One- and two-photon Jaynes–Cummings model: lowest level of a sector

A doublet (σz = ±1, σ₊ = σ₋† = |↑⟩⟨↓|) couples to an untruncated oscillator a. In units of a's quantum,
H = a†a + 0.1σz + 0.3(a²σ₊ + a†²σ₋) + 0.6(aσ₊ + a†σ₋).
Enclose the lowest energy E among the states that H connects to |1,↓⟩ (one quantum).

Bounds are rounded outwards (lower ones down, upper ones up). Gaps, misses and percentage errors come from the printed numbers.

a²σ₊ annihilates |1,↓⟩, and aσ₊ and a†²σ₋ alternately generate |1,↓⟩, |0,↑⟩, |2,↓⟩, |1,↑⟩, |3,↓⟩, …. In this chain d(n) = ⟨n|H|n⟩ and β(n) = ⟨n−1|H|n⟩², counting sites from 0.
|j+1,↓⟩: d(2j) = (j+1) − 0.1 = j + 0.9, β(2j) = 0.09j(j+1).
|j,↑⟩: d(2j+1) = j + 0.1, β(2j+1) = 0.36(j+1).
Thus d = 0.9, 0.1, 1.9, 1.1, 2.9, 2.1, 3.9, 3.1, … and β = 0, 0.36, 0.18, 0.72, 0.54, 1.08, 1.08, 1.44, ….

For any weight q > 0, a link can lower the energy by at most qψ(n)² + (β/q)ψ(n−1)², by a completed square. So H ≥ diag R, with R(n) = d(n) − q(n) − β(n+1)/q(n+1) and q(0) = 0. The weights q(2j) = 0.5(j+1) and q(2j+1) = 0.3(j+1) give, for n ≥ 1,
R(2j) = j + 0.9 − 0.5(j+1) − 1.2 = 0.5j − 0.8,
R(2j+1) = j + 0.1 − 0.3(j+1) − 0.18(j+1) = 0.52j − 0.38.
So R = −0.3, −0.38, −0.3, 0.14, 0.2, … and E ≥ R(1) = −0.38.

Now keep sites 0 to 5 exact. For the tail, q(2j) = 0.5(j+1) and q(2j+1) = 0.5(j+1) give, for n ≥ 1,
R(2j) = j + 0.9 − 0.5(j+1) − 0.72 = 0.5j − 0.32,
R(2j+1) = j + 0.1 − 0.5(j+1) − 0.18(j+1) = 0.32j − 0.58.
Beyond site 5, R(n) ≥ R(7) = 0.38 ≥ x = −0.31, so there the pivots of H − x, eliminated inwards by p(n) = d(n) − x − β(n+1)/p(n+1), are at least q(n). From q(6) = 2, rounding down:
p(5): 2.41 − 1.08/2 → 1.87
p(4): 3.21 − 1.08/1.87 → 2.632
p(3): 1.41 − 0.54/2.632 → 1.204
p(2): 2.21 − 0.72/1.204 → 1.611
p(1): 0.41 − 0.18/1.611 → 0.298
p(0): 1.21 − 0.36/0.298 → 0.001
All are positive, so E ≥ −0.31. The state ψ = (25, −50, 13, −9, 2, −1) has Σψ² = 3380 and Σdψ² = 562.5 + 250 + 321.1 + 89.1 + 11.6 + 2.1 = 1236.4, and the links subtract 2(1250√0.36 + 650√0.18 + 117√0.72 + 18√0.54 + 2√1.08) ≥ 2280.7, so ⟨H⟩ ≤ (1236.4 − 2280.7)/3380 ≤ −0.308.

The coupling lowers the level by S = d(1) − E ≈ 0.409. Each row is a separate certificate, whose pivots keep more digits than the worked ones.
last site kept | lower (pivots) | upper (chain cut there) | gap/S | time
1 | −0.37 | −0.22 | 0.37 | 3 ms
2 | −0.317 | −0.285 | 0.078 | 3 ms
4 | −0.3097 | −0.3084 | 0.0032 | 4 ms
5 | −0.30938 | −0.30913 | 6.1e-4 | 3 ms
7 | −0.3092454 | −0.3092414 | 9.8e-6 | 3 ms
9 | −0.309243287 | −0.309243240 | 1.1e-7 | 3 ms

The bound −0.38 misses by 17% of S, of which 47% is ⟨R⟩ − R(1) and 53% the dropped squares. Uncertified, ⟨a†a⟩ ≈ 0.316 and ⟨σz⟩ ≈ 0.530.

Second-order perturbation theory about site 1 gives 0.1 − 0.36/0.8 − 0.18/1.8 ≈ −0.450, which is too low by 34% of S.

With the couplings scaled by λ, new round weights, and the miss and S taken from each row's upper bound:
λ | bound from the least R | E | its miss/S
0.25 | 0.05875 | [0.06671, 0.06672] | 24%
0.5 | −0.0450 | [−0.0232, −0.0231] | 18%
1.5 | −0.805 | [−0.703, −0.702] | 13%
2 | −2.30 | [−1.30, −1.29] | 73%